Casimir bounds for Fe₅ as an edge-capped square

All 5 sites are Fe³⁺ (s = 5/2). H = Σ J Sᵢ·Sⱼ over 6 bonds (model values, cm⁻¹):
J = 60 on 3–4
J = 50 on 1–2, 1–4, 2–3
J = 10 on 1–5, 2–5
Bound E₀, the lowest of its 7776 energies, by splitting H into solvable pieces.

Bounds are rounded outwards (lower ones down, upper ones up). Gaps, the slack and its shares come from the printed numbers.

If H is a sum of pieces, E₀ is at least the sum of their lowest eigenvalues. S(A) sums the spins on the sites A, so S(A)² = Σ s(s+1) + 2Σ Sᵢ·Sⱼ. Two such spins of sizes a and b, coupled to c (written a ⊗ b → c), have S(A)·S(B) = [c(c+1) − a(a+1) − b(b+1)]/2. Images are under (1 2)(3 4).

Minimizing each bond, E₀ ≥ −3×50×(5/2)×(5/2 + 1) − 2×10×(5/2)×(5/2 + 1) − 60×(5/2)×(5/2 + 1) = −2012.5. That would need S₁·S(2,4,5) = −3×8.75 = −26.25, below its minimum −21.25.

A star is a site with some of its neighbours. A linear program shares the couplings among stars:
  5 S₁·S(2,4,5) ≥ −5×(5/2)×(15/2 + 1) = −106.25; likewise S₂·S(1,3,5)
  15 S₁·S(2,4) ≥ −15×(5/2)×(5 + 1) = −225; likewise S₂·S(1,3)
  5 S₁·S(2,5) ≥ −5×(5/2)×(5 + 1) = −75; likewise S₂·S(1,5)
  30 S₃·S(2,4) ≥ −30×(5/2)×(5 + 1) = −450; likewise S₄·S(1,3)
Pairs in several pieces get their full J: 2×15 + 4×5 = 50 on 1–2; 30 + 15 + 5 = 50 on 1–4; 2×5 = 10 on 1–5; 2×30 = 60 on 3–4 (and pairs equivalent by symmetry). So E₀ ≥ −2×106.25 − 2×225 − 2×75 − 2×450 = −1712.5. No weights do better: ⟨Sᵢ·Sⱼ⟩ = −8.75 on 1–2, 3–4; −6.25 on 1–4, 1–5, 2–3, 2–5 obeys all such inequalities at this energy. But it makes S(1,2,5)² = 26.25 + 2×(−8.75 − 2×6.25) = −16.25, below its minimum 0.75.

Adding triangles:
  20 S₁·S(2,4) ≥ −20×(5/2)×(5 + 1) = −300; likewise S₂·S(1,3)
  5 S(1,2,5)² ≥ 5×(1/2)×(3/2) = 3.75
  30 S₃·S(2,4) ≥ −30×(5/2)×(5 + 1) = −450; likewise S₄·S(1,3)
Pairs in several pieces get their full J: 2×20 + 10 = 50 on 1–2; 30 + 20 = 50 on 1–4; 2×30 = 60 on 3–4 (and pairs equivalent by symmetry). Subtract the squares' s(s+1) terms, 15×8.75 = 131.25. So E₀ ≥ −2×300 + 3.75 − 2×450 − 131.25 = −1627.5. Bicliques such as S(1,3)·S(2,4) gain nothing.

S(A)², S(B)² and S(A)·S(B) commute, so mixed pieces are solvable too, bonded or not:
  7.2 S₅·S(1,2,3,4) + 23 S(1,2,3,4)² is least at 5/2 ⊗ 0 → 5/2: 7.2×0 + 23×0 = 0
  2 S₁·S(2,4,5) + 0.4 S(2,4,5)² is least at 5/2 ⊗ 11/2 → 3: 2×(−16.25) + 0.4×35.75 = −18.2 [2 images]
  2 S₃·S(2,4) − 23.4 S(2,4)² is least at 5/2 ⊗ 5 → 5/2: 2×(−15) − 23.4×30 = −732 [2 images]
  −8 S₅·S(3,4) + 5 S(3,4)² is least at 5/2 ⊗ 2 → 9/2: −8×5 + 5×6 = −10
Pairs in several pieces get their full J: 46 + 2×2 = 50 on 1–2, 1–4; 46 + 0.8 − 46.8 = 0 on 1–3; 7.2 + 2 + 0.8 = 10 on 1–5; 46 + 10 + 2×2 = 60 on 3–4; 7.2 + 0.8 − 8 = 0 on 3–5 (and pairs equivalent by symmetry). Subtract the squares' s(s+1) terms, 10.8×8.75 = 94.5. So E₀ ≥ −2×18.2 − 2×732 − 10 − 94.5 = −1604.9.

Any state's mean energy bounds E₀ from above. A collinear state with 2, 4 down frustrates 1–5 and gives −375 − 3×312.5 − 62.5 + 62.5 = −1312.5. In a coupled state Sᵢ acts as gᵢS(A) (projection theorem), with g = 1 at first. Joining A to B adds the energy K times the product S(A)·S(B), where K = Σ J gᵢgⱼ over the bonds between them:
  Align S(1,3) to 5: g = 1/2.
  Align S(2,4) to 5: g = 1/2.
  S(1,3) with S(2,4), 5 ⊗ 5 → 0: product (0 − 30 − 30)/2 = −30, K = 3×50×(1/2)×(1/2) + 60×(1/2)×(1/2) = 52.5, energy −1575.
So E₀ ≤ −1575, with S = 5/2 carried by S₅.

method | certified E₀ | relative gap to −1577.5
6 bonds | ≥ −2012.5 | 28%
+ 11 stars | ≥ −1712.5 | 8.6%
+ 1 triangle | ≥ −1627.5 | 3.2%
+ 1 biclique | ≥ −1627.5 | 3.2%
6 pieces as above | ≥ −1604.9 | 1.7%
SDP, ⟨O†O⟩ ≥ 0 for O linear in the spins (6 moments, <0.1 s) | ≥ −1844.0 | 17%
SDP, O quadratic (37 moments, <0.1 s) | ≥ −1579.0 | 0.095%
collinear | ≤ −1312.5 | 17%
coupled | ≤ −1575.0 | 0.16%
diagonalization (blocks ≤ 120, <0.1 s) | −1577.6 to −1577.5 | 0

Uncertified ⟨Sᵢ·Sⱼ⟩, averaged over images, in the ground state (coupled state in brackets): −7.55 (−7.50) on 1–2, −7.43 (−7.50) on 1–4, −0.23 (0.00) on 1–5, −7.55 (−7.50) on 3–4. The last split's slack, −1577.5 + 1604.9 = 27.4, divides among its pieces by how far their means in that state (from unrounded correlations) exceed their minima:
piece | mean | minimum | share with images
−8 S₅·S(3,4) + 5 S(3,4)² | 8.5 | −10 | 68%
2 S₁·S(2,4,5) + 0.4 S(2,4,5)² | −14.9 | −18.2 | 24%
2 S₃·S(2,4) − 23.4 S(2,4)² | −731.0 | −732 | 7%
7.2 S₅·S(1,2,3,4) + 23 S(1,2,3,4)² | 0.29 | 0 | 1%

Diagonalization finds S = 5/2 for the ground state. It puts other total spins, led by 3/2, above −1546.3, so at least 31.2 cm⁻¹ higher.